12 + 1 unequal charges on the sphere S² with the Coulomb repulsion 1/r

13 classical particles lie on the unit sphere in ℝ³: 12 of kind A with charge q = 1 and 1 of kind B with charge q = 3. A pair at chord distance r has the energy qq′ times 1/r. Enclose the lowest total energy E₀.

Bounds are rounded outwards (lower ones down, upper ones up). Unless stated otherwise, gaps come from the printed bounds, and shares of the gap are rounded so that they add up.

With t = x·y = 1 − r²/2, two unit charges have f(t) = 1/(2 − 2t)^(1/2). The zonal polynomials of S² are P₁ = t, P₂ = (3t² − 1)/2, P₃ = (5t³ − 3t)/2, P₄ = (35t⁴ − 30t² + 3)/8, … By the addition theorem, Σ_ij z_i z_j P_k(t_ij) ≥ 0 for any weights z.

First take z = q. Then any h = Σ c_k P_k ≤ f with c₁, c₂, … ≥ 0 gives E₀ ≥ [225c₀ − 21h(1)]/2, as Σq = 15 and Σq² = 21. That is the Delsarte–Yudin problem for M = 75/7 ≈ 10.714 equal particles. If their low multipoles vanished, a particle's partners would have Σ t^j = M⟨t^j⟩ − 1, with the uniform average ⟨t^j⟩, that is −1, 2.5714, −1, 1.1429, −1, … The best h of degree m touches f at the nodes t of their Gauss or Radau rule, with weights w, and proves 10.5 Σ w f. The table uses the unrounded t and w.
m | t (w) | f(t) | lower bound
1 | −0.103 (9.71) | 0.6733 | 68.67
2 | −1 (2.33), 0.180 (7.38) | 0.5000, 0.7810 | 72.78
3 | −0.655 (4.42), 0.357 (5.3) | 0.5496, 0.8820 | 74.55
4 | −1 (0.75), −0.505 (4.21), 0.396 (4.75) | 0.5000, 0.5764, 0.9098 | 74.81

A single h touches f at the same t for all pairs, whatever their charges. Instead give pairs of the kinds a and b their own h_ab = c_ab + Σ G_k[a, b] P_k ≤ f. If the matrices G_k are positive semidefinite, each multipole term T_k = ½ Σ_ij q_i q_j G_k[a_i, a_j] P_k(t_ij) is nonnegative, and E is a constant plus Σ_pairs qq′(f − h_ab) + Σ T_k. A certificate of degree 4, checked in interval arithmetic, is
h_AA = 0.84119 + 0.5553 P₁ + 0.3187 P₂ + 0.1509 P₃ + 0.0463 P₄
h_AB = 0.79843 + 0.4416 P₁ + 0.1873 P₂ + 0.0512 P₃ + 0.0022 P₄
The lone B has no pair of its own, and G_k[B, B] = 0.3512, 0.1101, 0.0174, 0.0002. The G_k pass an exact positivity test, with determinants 1.1×10⁻⁵, 7.6×10⁻⁶, 4.2×10⁻⁶, 4.4×10⁻⁶. The constant is qq′c_ab for each pair, less ½q² Σ_k G_k[a, a] for each particle:
E₀ ≥ 66 × 0.84119 + 36 × 0.79843 − 6 × 1.0712 − 4.5 × 0.4789 = 75.67977.

Semidefinite programs give the best certificates. The middle columns are the dual optimum's nearest shell with at least 0.05 partners, as t (partners), and are uncertified.
degree | A around A | A around B | lower bound | seconds
1 | −0.046 (11) | −0.203 (12) | 68.84 | 0.04
2 | 0.259 (8.36) | 0.023 (9.29) | 73.11 | 0.06
4 | 0.523 (4.85) | 0.177 (6.98) | 75.694 | 0.1
5 | 0.54 (4.47) | 0.249 (5.89) | 75.8542 | 0.2
6 | 0.54 (4.47) | 0.249 (5.89) | 75.8542 | 0.2
10 | 0.541 (4.43) | 0.252 (5.84) | 75.8607 | 0.3
18 | 0.542 (4.42) | 0.251 (5.86) | 75.8607 | 0.5

The best of 800 numerical descents (point group Cs) has its nearest pairs in these ranges (up to four in a row).
pairs | t (partners) | energy of all such pairs
A around A | 0.62 to 0.46 (4.17), 0.3 (0.33), 0.06 (0.33), −0.12 (0.33) | 51.2665
A around B | 0.28 to 0.22 (6), −0.5 (2), −0.58 to −0.62 (3), −1 (1) | 24.6437
So 75.8607 ≤ E₀ ≤ 75.9102. Relative to the correlation energy (the 26.09 saved over random positions), the gap is 4.2% with a single h of degree 4, and with matrices 27% at degree 1, 11% at 2, 0.83% at 4, 0.21% at 5, 0.21% at 6, 0.19% at 10 and 0.19% at 18.

From unrounded values, the last gap comes from f − h on AA pairs (59%), T₉ (8%), T₄ (8%), T₅ (7%) and other terms, each no larger (18% in all). In the degree-18 certificate, the top eigenvectors of G₁, G₂, …, times the charges, weight a B 2.33, 1.66, 0.85, −0.1, −1.08 times as much as an A, against the charge ratio 3.